An electron around a charged core in a ring with a magnetic field and a Robin wall: local-energy bounds

In effective atomic units, H = ½(−i∇ + A)² − 1/r acts in the 2D continuum region 1 < r < 2, with ψ = 0 at r = 1 and ∂ψ/∂r = −0.25ψ at r = 2. The vector potential A_φ = 2r describes a uniform field B = 4. States go as e^(imφ). Bound E, the second level with m = −2, from both sides. Levels are counted within that sector.

Bounds, including intermediate ones, are rounded outwards (lower ones down, upper ones up). Gaps and shortfalls come from the printed numbers.

Here ½(m/r + A_φ)² = 2/r² − 4 + 2r². Since −1/r − 4 + 2r² ≥ −3, and the second level without it is at least 11.99, E ≥ 8.990.

Put r = 1 + x and write the radial function as f(x). On 0 < x < 1,
  Hf = [−(1 + 2x + x²)f″ − (1 + x)f′ − (2 + 2x − 16x² − 16x³ − 4x⁴)f]/(2 + 4x + 2x²).
The boundary conditions are f(0) = 0 and f′(1) = −(1/4)f(1). Any such f with one simple node and a bounded local energy e = Hf/f is the second eigenfunction of H − e, with eigenvalue 0, so E lies between the extremes of e. The node is put at x = 7/11. For e to stay finite, f needs f″(0) = −f′(0) and f″(7/11) = −(11/18)f′(7/11).

The simplest choice is f = 1723918x − 861959x² − 8752331x³ + 11902275x⁴ − 4258111x⁵ = x(7 − 11x)(246274 + 263865x − 835688x² + 387101x³). Then e = (7501998 + 10386223x − 1181540x² − 618127x³ − 8938274x⁴ − 6121932x⁵ + 2850864x⁶ + 1548404x⁷)/(492548 + 1512826x − 123368x² − 2040820x³ − 122972x⁴ + 774202x⁵), which is least at x = 1 and greatest at x = 0, so 11.02 ≤ E ≤ 15.24.

Degree 7 allows:
  f = x(7 − 11x)(784 + 840x − 1908x² − 1023x³ + 2362x⁴ − 847x⁵) = 5488x − 2744x² − 22596x³ + 13827x⁴ + 27787x⁵ − 31911x⁶ + 9317x⁷,
  f′ = 5488 − 5488x − 67788x² + 55308x³ + 138935x⁴ − 191466x⁵ + 65219x⁶,
  f″ = −5488 − 135576x + 165924x² + 555740x³ − 957330x⁴ + 391314x⁵,
  (2 + 4x + 2x²)·Hf = 135576x + 178504x² − 601044x³ − 452875x⁴ + 553421x⁵ + 157917x⁶ + 164095x⁷ − 29310x⁸ − 250356x⁹ + 21428x¹⁰ + 37268x¹¹,
  e = (19368 + 55936x + 2036x² − 61497x³ − 17578x⁴ − 5063x⁵ + 15486x⁶ + 20148x⁷ − 4104x⁸ − 3388x⁹)/(1568 + 4816x + 1112x² − 7998x³ − 3184x⁴ + 5708x⁵ + 1336x⁶ − 1694x⁷).
Expand both polynomials in x^j(1 − x)^(9 − j):
j | numerator | denominator | ratio
0 | 19368 | 1568 | 12.35
1 | 230248 | 18928 | 12.16
2 | 1146772 | 96088 | 11.93
3 | 3145875 | 266346 | 11.81
4 | 5228980 | 439444 | 11.90
5 | 5411740 | 443426 | 12.20
6 | 3420102 | 272696 | 12.54
7 | 1244205 | 99400 | 12.52
8 | 241578 | 19968 | 12.10
9 | 21344 | 1664 | 12.83
The denominators are positive, so f has no other zero and e is a weighted mean of the ratios. Rows 3 and 9 prove 11.81 ≤ E ≤ 12.83.

The next level in the sector is Δ ≈ 19.6 higher. Polynomials that share a numerical solution's node, near x = 0.6311, are fitted to flatten e about its energy. Checked exactly, they give:
degree | lower | upper | gap/Δ | seconds
7 | 12.13 | 12.40 | 0.014 | 0.02
9 | 12.206 | 12.226 | 0.0010 | 0.02
11 | 12.21499 | 12.21564 | 3.3e-5 | 0.04
13 | 12.215297 | 12.215311 | 7.1e-7 | 0.06

At E ≈ 12.22 the eigenfunction's series begins x − 0.5x² − 4.07x³ + 2.12x⁴ + 5.10x⁵, and f/5488 begins x − 0.5x² − 4.12x³ + 2.52x⁴ + 5.06x⁵. The printed f of degree 7 has ⟨r⟩ ≈ 1.549, against 1.555 for the eigenfunction (both uncertified). Its bounds are 0.052 Δ apart, while its mean energy is only 1.3e-4 Δ below E (from unrounded values). With the node held at 7/11, the fit of degree 13 gives only 11.94 ≤ E ≤ 12.59, a gap of 0.033 Δ. The comparison bound falls short of the best upper bound by 0.16 Δ (potential's minimum).

Local-energy bounds on the same level as the outer wall moves:
outer wall's r | lower | upper
1.7 | 22.742 | 22.743
1.9 | 14.449 | 14.450
2 | 12.215 | 12.216
2.3 | 9.054 | 9.055